Moment hierarchy for the transverse-field Ising model on the staggered dimer square lattice, J = (1, −0.6, 0.8), h = 0.6

Spins 1/2 with Pauli matrices X, Y, Z sit on the infinite staggered dimer square lattice. Its 2D cell has two sites (A1, A2), and A2(−1,1) is A2 shifted by (−1,1) cells. Each cell's four bonds form three symmetry classes:
class 1, J₁ = 1: A1–A2 (making dimers)
class 2, J₂ = −0.6: A1–A2(−1,1) (making dimers)
class 3, J₃ = 0.8: A1–A2(−1,0), A1–A2(0,1) (making chains)
H = Σ J ZᵢZⱼ − h Σ Xᵢ counts each bond once, with h = 0.6. Bound the ground-state energy per site, e.

Bounds and proved ranges are rounded outwards (lower ends down, upper ends up), and a tiny safety margin can shift even round values. Gaps and percentages come from the printed numbers.

Let z₁, z₂, z₃ be the means of ⟨ZZ⟩ over each class and x that of ⟨X⟩ over the sites. Then e = 0.5 z₁ − 0.3 z₂ + 0.8 z₃ − 0.6 x. A site's X term anticommutes with its half of its bonds, of norm 1.6. Their squares add, so e ≥ −√(0.6² + 1.6²) ≥ −1.7089.

Any state bounds e from above. These repeat a unit along the given cell vectors, perhaps with commuting or disjoint gates on top, so that interval arithmetic can evaluate them on the infinite lattice.
optimized unit | repeated by | e ≤
two unentangled spins | (1,0) (0,1) | −1.09 + 10⁻⁶
two spins with 4 commuting gates exp(−iθSᶻSᶻ), one a bond, in local axes | (1,0) (0,1) | −1.0923
one 16-site cluster | (2,2) (2,−2) | −1.0918
one 12-site cluster joined by three 4-site gates | (2,0) (0,3) | −1.0924

The matrix ⟨P†Q⟩ over any list of operators is positive semidefinite in every state. A ground state averaged over symmetries keeps its energy, so entries can be equated under translations and 4 point operations, and many vanish or coincide by spin symmetries and time reversal. Optimizing over the remaining entries, or moments, is a semidefinite program, whose dual certificate is verified in interval arithmetic. The list is centred on A1, with 1 included, and reach is the sum of an operator's sites' distances from the centre, in bonds. For example, with A1, A2, A2(−1,1), A2(−1,0) as sites 0 to 3, the matrix's real part includes
P \ Q | Z₀ | Z₁ | Z₂ | Z₃ | iY₀
Z₀ | 1 | z₁ | z₂ | z₃ | x
Z₁ | z₁ | 1 | ⟨Z₁Z₂⟩ | ⟨Z₁Z₃⟩ | 0
Z₂ | z₂ | ⟨Z₁Z₂⟩ | 1 | ⟨Z₁Z₃⟩ | 0
Z₃ | z₃ | ⟨Z₁Z₃⟩ | ⟨Z₁Z₃⟩ | 1 | 0
iY₀ | x | 0 | 0 | 0 | 1

rung | operators added (how many) | moments | e ≥ | relative gap to −1.0924 | uncertified z₁, z₂, z₃, x | seconds
1 | X, Y, Z to reach 1 (15); H's own bond strings to reach 1 (4) | 26 | −1.2654 | 16% | −0.76, 0.41, −0.67, 0.38 | <0.1
2 | X, Y, Z to reach 2 (39); H's own bond strings to reach 3 (16) | 115 | −1.1910 | 9.0% | −0.70, 0.06, −0.62, 0.55 | <0.1
3 | other Pauli strings on bonds to reach 1 (32) | 236 | −1.1220 | 2.7% | −0.66, 0.03, −0.57, 0.54 | <0.1
4 | products of spins two steps apart to reach 2 (126) | 894 | −1.1054 | 1.2% | −0.68, 0.03, −0.56, 0.51 | 0.7
5 | three-spin products to reach 2 (162) | 1056 | −1.1028 | 0.95% | −0.68, 0.02, −0.56, 0.51 | 2
6 | X, Y, Z to reach 4 (123); H's own bond strings to reach 7 (64); other Pauli strings on bonds to reach 3 (128) | 6741 | −1.0979 | 0.50% | −0.71, −0.11, −0.61, 0.48 | 86
Three-spin products live on connected triples.

Starting from rung 5's −1.1028, each group of operators is either dropped or extended by one shell, and the extensions' gains were used to choose rung 6:
operators | e ≥ if dropped | next reach (how many) | moments | e ≥ if extended
X, Y, Z | −1.1032 | 3 (75) | 2150 | −1.1005
H's own bond strings | −1.1035 | 5 (36) | 1755 | −1.1019
other Pauli strings on bonds | −1.1033 | 3 (128) | 2834 | −1.1011
products of spins two steps apart | −1.1061 | not run | – | –
three-spin products | −1.1054 | not run | – | –
Dropping products of spins two steps apart costs most, 0.0033 or 32% of that rung's gap. Of the extensions that were run, that of X, Y, Z gains most, 0.0023 or 22% of that rung's gap. Adding other Pauli strings on bonds gained 0.069 at first, but only 0.0005 of that is lost by dropping them now.

Rung 6 raises the −1.7089 found by hand to −1.0979, with a separate certificate that isn't printed. So −1.0979 ≤ e ≤ −1.0924, which is 0.0024 to 0.0079 below the unentangled state's −1.09. Diagonalizing 16 sites with periods (2,2) (2,−2) gives an uncertified −1.0927. Minimizing and maximizing a mean under rung 5 and e ≤ −1.0924 bounds it too.
symmetry-averaged mean | rung 6, uncertified | best trial state | proved range
z₁ | −0.708 | −0.901 | −0.919 to −0.511
z₂ | −0.108 | −0.892 | −0.910 to 0.352
z₃ | −0.613 | −0.898 | not run
x | 0.476 | 0.318 | 0.287 to 0.612
ZZ on A1–A1(1,0) (2 steps) | 0.416 | not run | 0.123 to 0.912
ZZ on A1–A1(1,1) (2 steps) | 0.667 | not run | 0.480 to 0.913
ZZ on A1–A2(1,0) (3 steps) | −0.223 | not run | −0.913 to 0.266
ZZ on A1–A2(−2,0) (3 steps) | −0.114 | not run | not run
ZZ on A1–A1(2,0) (4 steps) | −0.084 | not run | not run

At other values of h, rung 5 and a state with commuting gates, its repeating unit and angles chosen afresh for each row, give these bounds, beside the rung's uncertified means:
h | e ≥ | e ≤ | relative gap | z₁ | z₂ | z₃ | x | ZZ on A1–A1(1,0)
0 | −1.0001 | −0.9999 | 0.020% | −1.00 | −1.00 | −1.00 | 0.00 | 1.00
0.2 | −1.0101 | −1.0100 | 0.0099% | −0.99 | −0.99 | −0.99 | 0.10 | 0.99
0.4 | −1.0406 | −1.0404 | 0.019% | −0.96 | −0.96 | −0.96 | 0.21 | 0.96
0.8 | −1.2149 | −1.1676 | 4.1% | −0.60 | 0.15 | −0.48 | 0.60 | 0.23
1 | −1.3436 | −1.2700 | 5.8% | −0.53 | 0.19 | −0.43 | 0.68 | 0.18
1.4 | −1.6432 | −1.6015 | 2.6% | −0.40 | 0.18 | −0.32 | 0.81 | 0.10